Bounds on Li₂H₂⁶⁺ (75° rhombus, R = 1.25 bohr) carried over from other molecules

Two electrons move in the continuum around fixed nuclei: Li(1), H(1), Li(2) and H(2) go round a rhombus of side R, whose angle at Li(1) is 75°, where R = 1.25. In atomic units Ĥ = h₁ + h₂ + 1/r₁₂, with h = −∇²/2 − 3/r_Li(1) − 1/r_H(1) − 3/r_Li(2) − 1/r_H(2). Energies omit the nuclear repulsion, 4·3/1.25 + 1/1.5219 + 9/1.9834 ≈ 14.795. The point group is D2h, with Li(1) at (0.99, 0, 0), H(1) at (0, 0.76, 0), Li(2) at (−0.99, 0, 0) and H(2) at (0, −0.76, 0). How well do certified results for other charges and sizes bound the energy E of its lowest singlet and triplet, with no new integral?

Bounds are rounded outwards (lower ones down, upper ones up), with L/κ and its weighted sum rounded down and the cost of missing charge up. Percentages come from the printed numbers.

Let another molecule have the certified lower bound L, and fit on some of these centres when enlarged κ times. Scaling gives κT − ΣZ/r + 1/r₁₂ ≥ L/κ with its charges Z, where T is the kinetic energy. Averaging over equivalent placings shares those charges out. From a library of solved molecules of comparable charge and size, a linear program picks some, with weights w that use no more repulsion than Ĥ has (Σw ≤ 1), and leave a share t = 1 − Σwκ ≥ 0 of T. If charges totalling z are missing once w is rounded down, they and tT are bounded like a hydrogenic atom, which costs z²/t for singlets and 5z²/(8t) for triplets. Then E is at least Σ wL/κ less that cost. Each row names a molecule, its charges and the centres that it is put on, and κ is the first two centres' distance here over that in the molecule (rounded up if irrational). The linear program is run with molecules of up to two, three and then four centres, and a run is left out if it closes under a tenth of the remaining gap to the direct upper bound below.

singlets of diatomics | L | κ | Z at Li(1) | Z at H(1) | L/κ | w
Li₂⁴⁺ (3, 3) on H(1), H(2) | −11.539 | 1.521904/2 ≈ 0.76096 | 0 | 3 | −15.164 | 0.333
Li₂⁴⁺ (3, 3) on Li(1), Li(2) | −10.670 | 1.983383/3 ≈ 0.66113 | 3 | 0 | −16.140 | 0.333
C₂¹⁰⁺ (6, 6) on Li(1), Li(2) | −44.857 | 1.983383/1.25 ≈ 1.58671 | 6 | 0 | −28.271 | 0.322
C₂¹⁰⁺ (6, 6) on Li(1), Li(2) | −43.354 | 1.983383/1.5 ≈ 1.32226 | 6 | 0 | −32.788 | 0.011
weighted sum |  | 0.99902145 | 2.997 | 0.999 | −19.8882 | 0.999

With z = 2·0.003 + 2·0.001 and t = 0.00097855, E ≥ −19.8882 − 0.0655 = −19.9537.

singlets of up to four centres | L | κ | Z at Li(1) | Z at H(1) | L/κ | w
C₂¹⁰⁺ (6, 6) on Li(1), Li(2) | −44.857 | 1.983383/1.25 ≈ 1.58671 | 6 | 0 | −28.271 | 0.01
C₂¹⁰⁺ (6, 6) on Li(1), Li(2) | −43.354 | 1.983383/1.5 ≈ 1.32226 | 6 | 0 | −32.788 | 0.239
He₂H₂⁴⁺ (2, 1, 2, 1) on Li(1), H(1), Li(2), H(2) | −8.274 | 1.25/1.5 = 5/6 | 2 | 1 | −9.929 | 0.5
He₄⁶⁺ (2, 2, 2, 2) on Li(1), H(1), Li(2), H(2) | −13.685 | 1.25/1.25 = 1 | 2 | 2 | −13.685 | 0.25
weighted sum |  | 74891543/75000000 | 2.994 | 1 | −16.5048 | 0.999

With z = 2·0.006 and t = 108457/75000000, E ≥ −16.5048 − 0.0996 = −16.6044. From above, the library's best singlet trial function for this shape, that of He₂H₂⁴⁺ (2, 1, 2, 1) on Li(1), H(1), Li(2), H(2), with κ = 5/6, has T ≤ 3.240, 1/r₁₂ ≤ 0.634 and Σ1/r ≥ 2.228 at Li(1)/Li(2) and 1.615 at H(1)/H(2), so E ≤ 3.240/(5/6)² + (0.634 − 6·2.228 − 2·1.615)/(5/6) ≤ −14.491.

triplets of diatomics | L | κ | Z at Li(1) | Z at H(1) | L/κ | w
Li₂⁴⁺ (3, 3) on H(1), H(2) | −11.508 | 1.521904/2 ≈ 0.76096 | 0 | 3 | −15.124 | 0.333
Li₂⁴⁺ (3, 3) on Li(1), Li(2) | −10.670 | 1.983383/3 ≈ 0.66113 | 3 | 0 | −16.140 | 0.333
C₂¹⁰⁺ (6, 6) on Li(1), Li(2) | −44.837 | 1.983383/1.25 ≈ 1.58671 | 6 | 0 | −28.258 | 0.322
C₂¹⁰⁺ (6, 6) on Li(1), Li(2) | −43.352 | 1.983383/1.5 ≈ 1.32226 | 6 | 0 | −32.787 | 0.011
weighted sum |  | 0.99902145 | 2.997 | 0.999 | −19.8707 | 0.999

With z = 2·0.003 + 2·0.001 and t = 0.00097855, E ≥ −19.8707 − 0.0409 = −19.9116.

triplets of up to four centres | L | κ | Z at Li(1) | Z at H(1) | L/κ | w
Li₂⁴⁺ (3, 3) on Li(1), Li(2) | −10.670 | 1.983383/3 ≈ 0.66113 | 3 | 0 | −16.140 | 0.268
C₂¹⁰⁺ (6, 6) on Li(1), Li(2) | −44.837 | 1.983383/1.25 ≈ 1.58671 | 6 | 0 | −28.258 | 0.182
He₂H₂⁴⁺ (2, 1, 2, 1) on Li(1), H(1), Li(2), H(2) | −8.054 | 1.25/1.5 = 5/6 | 2 | 1 | −9.665 | 0.096
He₄⁶⁺ (2, 2, 2, 2) on Li(1), H(1), Li(2), H(2) | −12.601 | 1.25/1.25 = 1 | 2 | 2 | −12.601 | 0.451
weighted sum |  | 0.99696406 | 2.99 | 0.998 | −16.0794 | 0.997

With z = 2·0.01 + 2·0.002 and t = 0.00303594, E ≥ −16.0794 − 0.1186 = −16.1980. From above, the library's best triplet trial function for this shape, that of He₂H₂⁴⁺ (2, 1, 2, 1) on Li(1), H(1), Li(2), H(2), with κ = 5/6, has T ≤ 4.093, 1/r₁₂ ≤ 0.487 and Σ1/r ≥ 2.419 at Li(1)/Li(2) and 1.476 at H(1)/H(2), so E ≤ 4.093/(5/6)² + (0.487 − 6·2.419 − 2·1.476)/(5/6) ≤ −14.480.

Solving this system directly shows the losses. In brackets is each bound's distance from the direct upper bound, relative to the ionization energy (the ion's ground energy, from a separate trial function, less this level's upper bound: −7.868 + 14.934 = 7.066 for ¹Ag, −7.868 + 14.838 = 6.970 for ³B₃u):

spin | direct enclosure | direct, without electron repulsion | carried lower bounds | carried upper bound
singlet | [−14.934682, −14.934653] | −15.742 (11%) | −19.9537 (71%), −16.6044 (24%) | −14.491 (6.3%)
triplet | [−14.8389141, −14.8388927] | −15.404 (8.1%) | −19.9116 (73%), −16.1980 (19%) | −14.480 (5.1%)